Two coupled potential curves

(a) A particle on the line with two internal states has H = −d²/dx² + [[V₁, C], [C, V₂]] (ħ²/2m = 1), with V₁ = x², V₂ = x² − 4x and C = 3x. Enclose its lowest energy E₀.
(b) As in (a), with V₂ = x² − 6x.

Bounds are rounded outwards (lower ones down, upper ones up). Gaps and percentages come from the rounded numbers as printed.

(a) Each channel obeys −d²/dx² ≥ W′ − W² with a W of its own. So with Uᵢ = Vᵢ + Wᵢ′ − Wᵢ², H ≥ E if U₁ > E and (U₁ − E)(U₂ − E) ≥ C² everywhere.

Take W₁ = W₂ = x/2 − 3/2, and E = −15/2. Then
  U₁ − E = 3x²/4 + 3x/2 + 23/4 = (3/4)(x + 1)² + 5
  U₂ − E = 3x²/4 − 5x/2 + 23/4
  (U₁ − E)(U₂ − E) − C² = 9x⁴/16 − 3x³/4 − 33x²/8 − 23x/4 + 529/16 = (9/16)(x² − 2x/3 − 16/3)² + (13/8)(x − 3)² + 39/16
so E₀ ≥ −15/2 = −7.5.

Take W₁ = x/2 − 1 and W₂ = 3x/4 − 9/4, and E = −29/4. Then
  U₁ − E = 3x²/4 + x + 27/4 = (3/4)(x + 2/3)² + 77/12
  U₂ − E = 7x²/16 − 5x/8 + 47/16
  (U₁ − E)(U₂ − E) − C² = 21x⁴/64 − x³/32 − 143x²/32 − 41x/32 + 1269/64 = (21/64)(x² − x/21 − 22/3)² + (461/1344)(x − 1015/461)² + 479/922
so E₀ ≥ −29/4 = −7.25.

Upper bound. Put exp(−a(x − bᵢ)²/2) in channel i, with overlap exp(−a(b₁ − b₂)²/4). For a = 1, b₁ = 11/4 and b₂ = 11/4, the channels' energies are 1/2 + 1/2 + 121/16 = 137/16 and 1/2 + 1/2 − 55/16 = −39/16, and their coupling is 33/4. So E₀ ≤ 49/16 − √((11/2)² + 1089/16) = 49/16 − 11√13/4 < −6.8527.

So −7.2500 ≤ E₀ ≤ −6.8527, a gap of 40% of the height above the lower adiabatic curve's minimum (1.00). Numerically (uncertified) E₀ ≈ −6.85555. On the same scale the lower bounds −7.5000 and −7.2500 miss it by 64% and 39%, and the upper by 0.29%.

(b) Take W₁ = W₂ = 2x/3 − 13/6, and E = −38/3. Then
  U₁ − E = 5x²/9 + 26x/9 + 311/36 = (5/9)(x + 13/5)² + 293/60
  U₂ − E = 5x²/9 − 28x/9 + 311/36
  (U₁ − E)(U₂ − E) − C² = 25x⁴/81 − 10x³/81 − 151x²/18 − 311x/162 + 96721/1296 = (25/81)(x² − x/5 − 14)² + (197/837)(x − 31/4)² + x²/186
so E₀ ≥ −38/3 > −12.6667.

Take W₁ = x/2 − 3/2 and W₂ = 7x/8 − 25/8, and E = −99/8. Then
  U₁ − E = 3x²/4 + 3x/2 + 85/8 = (3/4)(x + 1)² + 79/8
  U₂ − E = 15x²/64 − 17x/32 + 223/64
  (U₁ − E)(U₂ − E) − C² = 45x⁴/256 − 3x³/64 − 2403x²/512 − 107x/256 + 18955/512 = (45/256)(x² − 2x/15 − 68/5)² + (217/2560)(x − 193/31)² + 9709/7936
so E₀ ≥ −99/8 = −12.375.

For a = 1, b₁ = 11/3 and b₂ = 11/3, the channels' energies are 1/2 + 1/2 + 121/9 = 130/9 and 1/2 + 1/2 − 77/9 = −68/9, and their coupling is 11. So E₀ ≤ 31/9 − √(11² + 121) = 31/9 − 11√2 < −12.1119.

So −12.3750 ≤ E₀ ≤ −12.1119, a gap of 26% of the height above the lower adiabatic curve's minimum (1.00). Numerically (uncertified) E₀ ≈ −12.11396. On the same scale the lower bounds −12.6667 and −12.3750 miss it by 55% and 26%, and the upper by 0.21%.